Replacing an exponential by a rational function for a Yukawa well in three dimensions

(a) A particle in three dimensions has H = −∇² + V with V = 4/r − 60e^(−r)/r (ħ²/2m = 1). E₀ is its lowest energy. Enclose E₀ using only rational arithmetic for the lower bound.
(b) E₀ is its lowest energy with angular momentum ℓ = 2. The rest is as in (a).

Bounds are rounded outwards (lower ones down, upper ones up). Gaps and percentages come from the rounded numbers as printed.

(a) The ground state has no node, so work among radial states. Here ∇²ψ = ψ″ + 2ψ′/r, with weight r².

For real W(r), integrating ‖ψ′ + Wψ‖² by parts gives H = A†A + U, with A = d/dr + W and U = V + div W − W², where div W = W′ + 2W/r (it is enough to treat ψ that vanish near r = 0). As A†A ≥ 0, E₀ ≥ inf U, and a number lies under U if the difference can be written with no negative term. Cutting the series of e^r makes the well deeper, so V may be replaced by a rational function under it.

With V ≥ 4/r − 60/(r + r²) and W = 7(77r + 80)/(20(r + 1)),
  div W − W² = −7(41503r³ + 83160r² + 38580r − 3200)/(400r(r + 1)²)
  (r + 1)²(U + 14543/20) = 339r²/400 + 3r ≥ 0
so E₀ ≥ −14543/20 = −727.15.

With V ≥ 4/r − 60/(r + r² + r³/2) and W = 2(83r + 84)/(3(r² + 2r + 2)),
  div W − W² = −2(13529r³ + 26892r² + 12114r − 1008)/(9r(r² + 2r + 2)²)
  (r² + 2r + 2)²(U + 8717/12) = 8717r⁴/12 + 8729r³/3 + 25388r²/9 − 758r/3 + 17/3 = (143641/51)(r − 17/379)² + 8717r⁴/12 + 8729r³/3 + 673r²/153 ≥ 0
so E₀ ≥ −8717/12 > −726.417.

Upper bound. With the true V, ψ = e^(−ar) has ⟨H⟩ = a² + 4a − 60a(2a/(2a + 1))², least near a = 28.0. For a = 28, E₀ ≤ 784 + 112 − 1680(56/57)² < −725.569.

So −726.417 ≤ E₀ ≤ −725.569, a gap of 0.11% of the kinetic energy (782). Numerically (uncertified) E₀ ≈ −725.5707. On the same scale the lower bounds −727.150 and −726.417 miss it by 0.20% and 0.11%, and the upper by 0.00022%.

(b) Writing ψ = r²Yf(r), with Y a spherical harmonic, makes f a radial function in 7 dimensions, with ∇²f = f″ + 6f′/r and weight r⁶.

For real W(r), integrating ‖f′ + Wf‖² by parts gives H = A†A + U, with A = d/dr + W and U = V + div W − W², where div W = W′ + 6W/r (it is enough to treat f that vanish near r = 0).

With V ≥ 4/r − 60/(r + r²) and W = (13r + 19)/(2(r + 1)),
  div W − W² = −(169r³ + 338r² − 11r − 228)/(4r(r + 1)²)
  r(r + 1)²(U + 351/8) = 13r³/8 + 29r²/4 − 43r/8 + 1 = (r − 1/3)²(13r/8 + 25/3) + 2/27 ≥ 0
so E₀ ≥ −351/8 > −43.88.

With V ≥ 4/r − 60/(r + r² + r³/2) and W = (31r + 49)/(5(r + 1)),
  div W − W² = −(961r³ + 2108r² + 91r − 1470)/(25r(r + 1)²)
  r(r + 1)²(r² + 2r + 2)(U + 194/5) = 9r⁵/25 − 2r⁴ + 961r³/25 + 592r²/25 − 702r/25 + 28/5 = (r − 1/3)²[(9/25)r(r − 22/9)² + 7892r/225 + 3652/75] + 166r/675 + 128/675 ≥ 0
so E₀ ≥ −194/5 = −38.8.

Upper bound. With the true V, f = e^(−ar) has ⟨H⟩ = a² + 4a/3 − 20a(2a/(2a + 1))⁶, least near a = 8.83. For a = 9, E₀ ≤ 81 + 12 − 180(18/19)⁶ < −37.13.

So −38.80 ≤ E₀ ≤ −37.13, a gap of 2.1% of the kinetic energy (77.9). Numerically (uncertified) E₀ ≈ −37.188. On the same scale the lower bounds −43.88 and −38.80 miss it by 8.6% and 2.1%, and the upper by 0.074%.